A particle in a polyiamond of 32 triangles

·· ·· ·· ▲A ▼B ▲C ▼D ▲E ·· ▲F
▲G ▼H ▲I ▼J ▲K ▼L ▲M ▼N ▲O ▼P
▼Q ▲R ▼S ▲T ▼U ▲V ▼W ▲X ▼Y ··
▲Z ▼a ▲b ▼c ▲d ▼e ·· ▼f ·· ··

These equilateral triangles of side 1 are joined along their common edges. Bound the lowest eigenvalue λ₁ of the continuum −∇² with hard walls. How much must be known about the higher levels?

Bounds are rounded outwards (lower ones down, upper ones up), and the tabulated levels μ are rounded down and Ritz values up. Gaps come from the printed bounds.

The area is 8√3, so Faber–Krahn gives λ₁ ≥ 1.311. Along the three lattice directions, chord lengths ℓ are at most (5, 4, 4) in L, M and W; (5, 4, 3) in I, J, K, N, R, S, T, U, V and X; (4, 4, 3) in B and C. Each chord costs at least π²/ℓ², |∇ψ|² is 2/3 of the three squared derivatives' sum, and no triangle, listed or not, has a smaller Σ1/ℓ² than the first, so λ₁ ≥ (2π²/3)(1/25 + 1/16 + 1/16) ≥ 1.085.

Crouzeix–Raviart functions are linear on each triangle and match only at edge midpoints. Their lowest level μ obeys μu = 16u − 4s, where s sums u over the other edges of an edge's two triangles. By Collatz–Wielandt, the largest s/u for any positive u on the 39 inner edges bounds μ from below:

edge | u | s | s/u ≤
AB | 20 | 42 + 30 = 72 | 3.600
AJ | 42 | 20 + 58 + 73 = 151 | 3.596
BC | 30 | 20 + 30 + 59 = 109 | 3.634
CD | 30 | 30 + 59 + 17 = 106 | 3.534
CL | 59 | 30 + 30 + 80 + 73 = 213 | 3.611
DE | 17 | 30 + 30 = 60 | 3.530
EN | 30 | 17 + 57 + 35 = 109 | 3.634
FP | 5 | 18 | 3.600
GH | 13 | 11 + 36 = 47 | 3.616
GQ | 11 | 13 + 26 = 39 | 3.546
HI | 36 | 13 + 58 + 59 = 130 | 3.612
IJ | 58 | 42 + 36 + 59 + 73 = 210 | 3.621
IS | 59 | 36 + 58 + 51 + 68 = 213 | 3.611
JK | 73 | 42 + 58 + 80 + 85 = 265 | 3.631
KL | 80 | 59 + 73 + 85 + 73 = 290 | 3.625
KU | 85 | 73 + 80 + 79 + 76 = 308 | 3.624
LM | 73 | 59 + 80 + 57 + 68 = 264 | 3.617
MN | 57 | 30 + 73 + 68 + 35 = 206 | 3.615
MW | 68 | 73 + 57 + 66 + 50 = 246 | 3.618
NO | 35 | 30 + 57 + 18 + 22 = 127 | 3.629
OP | 18 | 5 + 35 + 22 = 62 | 3.445
OY | 22 | 35 + 18 + 26 = 79 | 3.591
QR | 26 | 11 + 51 + 32 = 94 | 3.616
RS | 51 | 59 + 26 + 32 + 68 = 185 | 3.628
Ra | 32 | 26 + 51 + 15 + 22 = 114 | 3.563
ST | 68 | 59 + 51 + 79 + 57 = 246 | 3.618
TU | 79 | 85 + 68 + 57 + 76 = 286 | 3.621
Tc | 57 | 68 + 79 + 30 + 30 = 207 | 3.632
UV | 76 | 85 + 79 + 66 + 45 = 275 | 3.619
VW | 66 | 68 + 76 + 45 + 50 = 239 | 3.622
Ve | 45 | 76 + 66 + 21 = 163 | 3.623
WX | 50 | 68 + 66 + 26 + 21 = 181 | 3.620
XY | 26 | 22 + 50 + 21 = 93 | 3.577
Xf | 21 | 50 + 26 = 76 | 3.620
Za | 15 | 32 + 22 = 54 | 3.600
ab | 22 | 32 + 15 + 30 = 77 | 3.500
bc | 30 | 57 + 22 + 30 = 109 | 3.634
cd | 30 | 57 + 30 + 21 = 108 | 3.600
de | 21 | 45 + 30 = 75 | 3.572

So μ ≥ 16 − 4×109/30 = 22/15, from BC, EN and bc. Liu's bound 1/λ₁ ≤ 1/μ + (0.1893h)² allows for what such functions miss on triangles of side h. With h = 1 it gives λ₁ ≥ 1.393. From above, take a continuous piecewise linear ψ with these values on the lattice with h = 1/2, where dots lie on the wall:

                 ·   ·   ·   ·   ·       ·
               ·   5   7   7   5   ·   ·   ·
     ·   ·   ·   9  13  14  11   6   ·   0   ·
   ·   3   7  12  17  18  16  12   6   2   ·
 ·   3   8  14  18  20  18  14   9   4   ·
   ·   6  11  16  18  17  12   8   4   ·
     ·   7  11  14  13   9   ·   2   ·
   ·   2   5   7   7   6   ·   ·   ·
 ·   ·   ·   ·   ·   ·   ·       ·

With Σψ² = 5649 and Σψψ′ = 15117 over neighbouring pairs, λ₁ ≤ 32(16947 − 15117)/(16947 + 15117) ≤ 1.827. On finer meshes, the same two methods give:

h | edges | μ | lower | upper | gap/upper | time
1/2 | 174 | 1.639 | 1.615 | 1.816 | 11% | 10 ms
1/4 | 732 | 1.6819 | 1.675 | 1.746 | 4.1% | 40 ms
1/8 | 3000 | 1.698614 | 1.697 | 1.723 | 1.5% | 0.1 s
1/16 | 12144 | 1.70511 | 1.7047 | 1.7144 | 0.57% | 1.1 s (also bounding λ₂ to λ₅)

The finest mesh also proves λ₂ ≥ ρ = 3.21. For a normalized trial state u of energy Λ < ρ and a field σ with div σ = −Λu, let η² = ∫|σ − ∇u|². Lehmann–Goerisch gives 1/λ₁ ≤ 1/Λ + ρη²/(Λ²(ρ − Λ)).

degree | triangles | η² | lower | upper Λ | gap/upper | time
2 | 128 | 0.0172 | 1.685 | 1.722 | 2.1% | 20 ms
4 | 128 | 0.0042 | 1.7031 | 1.71214 | 0.53% | 40 ms
2 | 224, graded | 0.0025 | 1.7063 | 1.71173 | 0.32% | 20 ms
4 | 320, graded | 2.02×10⁻⁵ | 1.709481 | 1.709525 | 0.0026% | 70 ms

Keep degree 4 without grading, whose lowest Ritz values are 1.7122, 3.228, 5.159 and 5.570. With n states, ρ must bound level n + 1 and exceed the n-th of these.

n | source of ρ | ρ | λ₁ ≥ | gap/1.7122
1 | two equal discs (Krahn–Szegő) | 2.62 | 1.700 | 0.71%
1 | h = 1/2 | 3.01 | 1.7024 | 0.57%
1 | h = 1/4 | 3.15 | 1.7029 | 0.54%
1 | h = 1/16 | 3.21 | 1.7031 | 0.53%
2 | h = 1/16 | 5.13 | 1.7058 | 0.37%
4 | h = 1/16 | 7.12 | 1.7065 | 0.33%